The Hartree–Fock weight in benzofuran, from energy moments

Benzofuran, C₈H₆O, has the SMILES c1ccc2occc2c1, whose order numbers its heavy atoms. It is held planar, with these (y, z) in Å: C1 (0.54, −1.97), C2 (−0.87, −1.93), C3 (−1.55, −0.72), C4 (−0.77, 0.44), O5 (−1.24, 1.72), C6 (−0.13, 2.53), C7 (1.02, 1.82), C8 (0.64, 0.43), C9 (1.30, −0.81). Hydrogens lie on the outer bisectors, with C–H = 1.09 Å. Ĥ is the Coulomb Hamiltonian of 8 of its 10 valence π electrons (54 electrons in all are frozen) in 8 orbitals: π₂² π₃² π₄² π₅² of Hartree–Fock (RHF) in 6-31G, and the 4 virtual π combinations closest to the STO-3G space. Its rounded integrals define a finite-basis problem, not the continuum one. Energies are in mEh, with totals counted from E(RHF) = −381.130 Eh. The Fock levels are π₂ −492, π₃ −410 (34% on C7), π₄ −327 (30% on C1), π₅ −305 (22% each on C2 and C6), π₆ 191 (23% on C6), π₇ 234, π₈ 313 (33% on C7) and π₉ 463 (21% on C8). Percentages are uncertified weights of orbitals on atoms and, below, of vectors in excitations i → a of the RHF determinant (only the largest are listed).

ψ is the lowest of 1764 ¹A′ states (in Cs), with energy E₀. Bound w = |⟨Φ|ψ⟩|², for the RHF determinant Φ, from its Lanczos coefficients a_k (diagonal) and b_k, which encode its energy moments, and a sharp floor under the second level. Bounds are rounded outwards. Widths are taken from the printed bounds; other table entries, intermediate steps and diagnostics use unrounded values.

As exceptions, (V/D)², the share of the variance and the share of the slack come from the printed numbers.

The second ¹A′ level (37% π₄ → π₆), rounded down, is β = 144. A verified Cholesky factorization of Ĥ − β plus a rank-one term proves that only ψ lies below it (this step needs the whole matrix, and is not timed below). So w is Φ's whole weight below 144. These are the heaviest excitations in ψ, each with the norm V and mean energy D of its part of ĤΦ, and the first-order weight (V/D)² (all uncertified):
excitation | coupling V | energy D | (V/D)² | weight in ψ
π₃ π₅ → π₆ π₈ | 83 | 926 | 0.0080 | 0.016
π₄ π₅ → π₆ π₇ | 76 | 704 | 0.012 | 0.014
π₄² → π₇² | 72 | 655 | 0.012 | 0.013
π₅² → π₆² | 58 | 583 | 0.0099 | 0.012
π₂ π₄ → π₇ π₉ | 68 | 1176 | 0.0033 | 0.0076

Their V² make up 38% of the variance, b₁² = 259.67². With a₁ = 0, Cantelli's inequality gives w ≥ 144²/(144² + 259.67²) ≈ 0.235. Next, a₂ = 838.11, so the Ritz values are 419.055 ∓ √(419.055² + 259.67²) = −73.93 and 912.04. As E₀ is below the first, averaging (Ĥ − 912.04)² in Φ gives w ≤ (259.67² + 912.04²)/985.97² ≈ 0.926 (Gauss). For the other side, the pivots of the Lanczos matrix minus β start from d₁ = −144, with d₂ = 838.11 − 144 + 259.67²/144 = 1162.4. Closing the chain with a* = β + b₂²/d₂ = 144 + 418.32²/1162.4 = 294.5 makes β an eigenvalue, with the levels −124, 144 and 1112.6 (Gauss–Radau) and the lowest eigenvector (1, −0.4774, 0.4772). No spectrum with these moments has less weight below β (Chebyshev–Markov–Stieltjes), so w ≥ 1/(1 + 0.4774² + 0.4772²) ≈ 0.68.

Repeating this for 8 steps (27 ms to find a_k and b_k), the lowest levels also enclose E₀ (Lehmann, Ritz). The last column uses the uncertified w = 0.8822:
k | a_k | b_k | d_k | a* | E₀ ≥ | E₀ ≤ | w ≥ | w ≤ | width/(1 − w)
1 | 0 | 260 | −144 | −324 | −468.3 | 0 | 0.235 | 1 | 6.5
2 | 838 | 418 | 1162 | 295 | −124.0 | −73.9 | 0.687 | 0.926 | 2.0
3 | 1322 | 638 | 1028 | 539 | −95.3 | −84.4 | 0.824 | 0.897 | 0.62
4 | 1655 | 745 | 1115 | 641 | −89.6 | −86.8 | 0.863 | 0.887 | 0.20
5 | 2013 | 835 | 1371 | 652 | −88.09 | −87.42 | 0.8768 | 0.8835 | 0.057
6 | 2106 | 808 | 1454 | 593 | −87.69 | −87.54 | 0.8809 | 0.8826 | 0.014
7 | 1882 | 857 | 1289 | 713 | −87.612 | −87.574 | 0.88183 | 0.88231 | 0.0041
8 | 2025 | 942 | 1311 | 821 | −87.594 | −87.582 | 0.88207 | 0.88223 | 0.0014

At k = 3, 80% of the slack is in the lower bound, whose spectrum puts 0.10 at 144. The true second level has 1.1×10⁻⁵, and the heaviest excited levels have 0.023 at 429 (17% π₄ π₅ → π₆ π₇), 0.013 at 441 (12% π₂ → π₆) and 0.0074 at 453 (24% π₂ → π₇), uncertified. Lowering β to 28 or −41 would leave w ≥ 0.687 or 0.302. Knowing E₀ = −87.59 would give Eckart's w ≥ 144/231.59 ≈ 0.621, and Gordon's w ≤ 1/(1 + (87.59/259.67)²) ≈ 0.898, and then [0.847, 0.886] at k = 2, [0.8743, 0.8829] at k = 3 and [0.8803, 0.8824] at k = 4.